Ising model on the breathing kagome lattice, with J₁, J₂, J₄′ and J₅

The infinite breathing kagome lattice has sites (0,0), (2,0), (0,2), repeated with periods (5,0) and (0,5), with metric R² = x² + xy + y². Each site has a spin σ = ±1, and H = Σ J σᵢσⱼ, counting each pair once, with couplings labelled by symmetry class.

class | R² | example | pairs per site
1 | 4 | (0,0) to (2,0) | 1
2 | 9 | (−3,0) to (0,0) | 1
4′ | 25 | (0,2) to (5,2) | 1
5 | 39 | (0,0) to (5,2) | 2

Bound the ground-state energy per site, E₀, for (J₁, J₂, J₄′, J₅) = (3, 1, 1, 1), (−5, 5, −4, 1), (5, −1, −1, 1), (3, 2, 1, −1) and (8, 1, −1, −1).

With spatial averages C = ⟨σᵢσⱼ⟩, the energy per site is E = J₁C₁ + J₂C₂ + J₄′C₄′ + 2J₅C₅. An inequality that holds in every state of a small cluster can be averaged over all the cluster's symmetry images. That makes it a linear constraint on these moments in any configuration, periodic or not. Below, a, b, c, … are the values on a cluster's sites, in order, and brackets give the classes of their pairs. Each step adds a constraint that the last optimum violates, and minimizes E again. The steps were picked from a wider search, with the final certificate known.

For (3, 1, 1, 1), E = 3C₁ + C₂ + C₄′ + 2C₅. Term by term, E ≥ −7 at the moments (C₁, C₂, C₄′, C₅) = (−1, −1, −1, −1).
On the triangle a (0,0), b (0,2), c (5,2) [ab in class 1; bc in 4′; ac in 5], ⟨(a+b+c)²⟩ = 3 + 2C₁ + 2C₄′ + 2C₅ ≥ 1, as the sum is odd, so L₁ = 1 + C₁ + C₄′ + C₅ ≥ 0. It was −2 at the last optimum; now linear programming gives E ≥ −5 at (−1, −1, 1, −1).
On the equilateral triangle a (0,0), b (2,0), c (0,2) [all pairs in class 1], (a+b+c)² ≥ 1 gives L₂ = 1 + 3C₁ ≥ 0. It was −2; now E ≥ −11/3 at (−1/3, −1, 1/3, −1).
On (2,−5), (−5,0), (0,2) [all pairs in class 5], (a+b+c)² ≥ 1 gives L₃ = 1 + 3C₅ ≥ 0. It was −2; now E ≥ −3 at (−1/3, −1, −1/3, −1/3).
On (0,−3), (−3,0), (0,0) [all pairs in class 2], (a+b+c)² ≥ 1 gives L₄ = 1 + 3C₂ ≥ 0. It was −2; now E ≥ −7/3 at (−1/3, −1/3, −1/3, −1/3).
The certificate is E + 7/3 = L₁ + (2/3)L₂ + (1/3)L₃ + (1/3)L₄, in which no term is negative. From above, a search of periodic cells suggests σ = −1 only where x − y ≡ 0, 2, 7, 8 mod 15 (9-site cell). Per cell 6 of 9, 6 of 9, 6 of 9 and 12 of 18 pairs are antiparallel, which matches the optimum, so E₀ = −7/3.
Relative to the ordering energy (a uniformly random configuration’s energy minus this one’s), 7/3, the gap went 200%, 114%, 57%, 29%, 0, and dropping one constraint reopens it to 29% (L₁), 57% (L₂), 29% (L₃) or 29% (L₄). For general couplings the multipliers are J₄′ on L₁, (J₁ − J₄′)/3 on L₂, (2J₅ − J₄′)/3 on L₃ and J₂/3 on L₄. Varying J₄′ alone, the proof holds for 0 ≤ J₄′ ≤ 2. Below 0 the structure is beaten by σ = −1 only where x ≡ 2 mod 5 (3-site cell), with moments (−1/3, −1/3, 1, −1/3). Above 2 it is beaten by σ = −1 only at (0,−3), (0,0), (5,0), (0,2), (−3,5), (2,5), with periods (10,0), (0,10) (12-site cell), with moments (−1/3, −1/3, −1, 1/3).

For (−5, 5, −4, 1), E = −5C₁ + 5C₂ − 4C₄′ + 2C₅. With L₁ to L₄, E ≥ −34/3 at (1, −1/3, 1, −1/3).
On the sites of L₁, (a−b+c)² ≥ 1 gives L₅ = 1 − C₁ − C₄′ + C₅ ≥ 0. It was −4/3; now E ≥ −26/3 at (1, −1/3, 1, 1).
On (0,0), (5,2), (2,5) [bc in 2; ab, ac in 5], (b+c−a)² ≥ 1 gives L₆ = 1 + C₂ − 2C₅ ≥ 0. It was −4/3; now E ≥ −22/3 at (1, −1/3, 1/3, 1/3).
On a (0,0), b (0,2), c (−5,2), d (−3,0) [ab, cd in 1; da in 2; bc in 4′], one of a = b, b = c, c = d, d ≠ a must fail. Their failure rates obey 2(1 − C₁)/2 + (1 − C₄′)/2 + (1 + C₂)/2 ≥ 1, or L₇ = 2 − 2C₁ + C₂ − C₄′ ≥ 0. It was −2/3; now E ≥ −20/3 at (1/3, −1/3, 1, 1/3).
On a (0,2), b (2,0), c (2,5), d (5,2) [ab in 1; cd in 2; bc, da in 4′], one of a = b, b = c, c ≠ d, d = a must fail. Their failure rates obey (1 − C₁)/2 + 2(1 − C₄′)/2 + (1 + C₂)/2 ≥ 1, or L₈ = 2 − C₁ + C₂ − 2C₄′ ≥ 0. It was −2/3; now E ≥ −58/9 at (5/9, −1/3, 5/9, 1/9).
The certificate is E + 58/9 = (10/9)L₄ + 2L₅ + (4/3)L₇ + (1/3)L₈. Take σ = −1 only where x − y ≡ 0, 2, 3, 7, 8, 10, 12, 20, 28 mod 30 (18-site cell). Per cell 4 of 18, 12 of 18, 4 of 18 and 16 of 36 pairs are antiparallel, which matches the optimum, so E₀ = −58/9.
Relative to the ordering energy, 58/9, the gap went 76%, 34%, 14%, 3.4%, 0, and dropping one constraint reopens it to 34% (L₄), 14% (L₅), 14% (L₇) or 3.4% (L₈). For general couplings the multipliers are (J₁ + 3J₂ + J₄′ + 4J₅)/9 on L₄, 2J₅ on L₅, (J₄′ − 2J₁ − 2J₅)/3 on L₇ and (J₁ − 2J₄′ − 2J₅)/3 on L₈. Varying J₅ alone, the proof holds for 0 ≤ J₅ ≤ 3/2. Above 3/2 the structure is beaten by σ = −1 only where y ≡ 0 mod 2 (6-site cell), with moments (1, −1/3, −1/3, −1/3).

For (5, −1, −1, 1), E = 5C₁ − C₂ − C₄′ + 2C₅. With L₁ to L₈, E ≥ −13/3 at (−1/3, 1, 1, −1/3).
On a (0,2), b (0,5), c (5,0), d (2,0) [da in 1; ab, cd in 2; bc in 4′], one of a = b, b = c, c = d, d ≠ a must fail. Their failure rates obey 2(1 − C₂)/2 + (1 − C₄′)/2 + (1 + C₁)/2 ≥ 1, or L₉ = 2 + C₁ − 2C₂ − C₄′ ≥ 0. It was −4/3; now E ≥ −11/3 at (−1/3, 1/3, 1, −1/3).
On a (5,2), b (2,5), c (2,0), d (0,2) [cd in 1; ab in 2; bc, da in 4′], one of a = b, b = c, c ≠ d, d = a must fail. Their failure rates obey (1 − C₂)/2 + 2(1 − C₄′)/2 + (1 + C₁)/2 ≥ 1, or L₁₀ = 2 + C₁ − C₂ − 2C₄′ ≥ 0. It was −2/3; now E ≥ −31/9 at (−1/3, 5/9, 5/9, −1/3).
The certificate is E + 31/9 = (13/9)L₂ + (2/3)L₃ + (1/3)L₉ + (1/3)L₁₀. Take σ = −1 only where x − y ≡ 0, 2, 3, 7, 8, 10, 13, 20, 27 mod 30 (18-site cell). Per cell 12 of 18, 4 of 18, 4 of 18 and 24 of 36 pairs are antiparallel, which matches the optimum, so E₀ = −31/9.
Relative to the ordering energy, 31/9, the gap went 26%, 6.5%, 0, and dropping one constraint reopens it to 84% (L₂), 35% (L₃), 6.5% (L₉) or 6.5% (L₁₀). The simpler choice of σ = −1 only where y ≡ 0, 7 mod 10 (6-site cell) has moments (−1/3, 1, −1/3, −1/3), so the certificate's nonzero term is L₁₀ = 4/3, and it lies (1/3)·(4/3) = 4/9 above the lower bound.

For (3, 2, 1, −1), E = 3C₁ + 2C₂ + C₄′ − 2C₅. With L₁ to L₁₀, E ≥ −10/3 at (−1/3, −1/3, −1, 1/3).
The certificate is E + 10/3 = L₂ + (1/3)L₄ + L₆ + (1 + C₄′). Take σ = −1 only at (0,−3), (0,0), (5,0), (0,2), (−3,5), (2,5), with periods (10,0), (0,10) (12-site cell). Per cell 8 of 12, 8 of 12, 12 of 12 and 8 of 24 pairs are antiparallel, which matches the optimum, so E₀ = −10/3.
Relative to the ordering energy, 10/3, dropping one constraint reopens the gap to 40% (L₂), 10% (L₄) or 40% (L₆). As C₅ = 1/3 + (1/6)L₄ − (1/2)L₆, any configuration within ε of E₀ has 1/3 − (1/2)ε ≤ C₅ ≤ 1/3 + (1/2)ε.

For (8, 1, −1, −1), E = 8C₁ + C₂ − C₄′ − 2C₅. With L₁ to L₁₀, E ≥ −14/3 at (−1/3, −1/3, 1, 1/3).
On the sites of L₁, (a+b−c)² ≥ 1 gives L₁₁ = 1 + C₁ − C₄′ − C₅ ≥ 0. It was −2/3; now E ≥ −4 at (−1/3, −1/3, 1/3, 1/3).
On a (0,−5), b (2,−5), c (0,−3), d (−5,0), e (−3,0), f (0,0), g (2,0), k (−5,2), l (0,2), add these lines, whose means follow the arrows:
  4(ab + dk + gl) + 3(ac + bc + de + ek + fg + fl) → 30C₁
  3(ce + cf + ef) → 9C₂
  −3(ad + bg + kl) → −9C₄′
  −2(ag + ak + bd + bl + dl + gk) → −12C₅
Over 2⁹ states the least sum is −18, so L₁₂ = 6 + 10C₁ + 3C₂ − 3C₄′ − 4C₅ ≥ 0. It was −2/3; now E ≥ −58/15 at (−1/3, −1/15, 1/5, 7/15).
The certificate is E + 58/15 = (28/15)L₂ + (2/5)L₆ + (2/5)L₁₁ + (1/5)L₁₂. Take σ = −1 only where x − y ≡ 0, 3, 8, 12, 13, 17, 22 mod 25 (15-site cell). Per cell 10 of 15, 8 of 15, 6 of 15 and 8 of 30 pairs are antiparallel, which matches the optimum, so E₀ = −58/15.
Relative to the ordering energy, 58/15, the gap went 21%, 3.4%, 0, and dropping one constraint reopens it to 70% (L₂), 9.2% (L₆), 5.9% (L₁₁) or 3.4% (L₁₂). The simpler choice of σ = −1 only where x ≡ 2 mod 5 (3-site cell) has moments (−1/3, −1/3, 1, −1/3), so the certificate's nonzero term is L₆ = 4/3, and it lies (2/5)·(4/3) = 8/15 above the lower bound.

The searches whose results were kept took 0.2 s, with candidate clusters and inequalities already listed.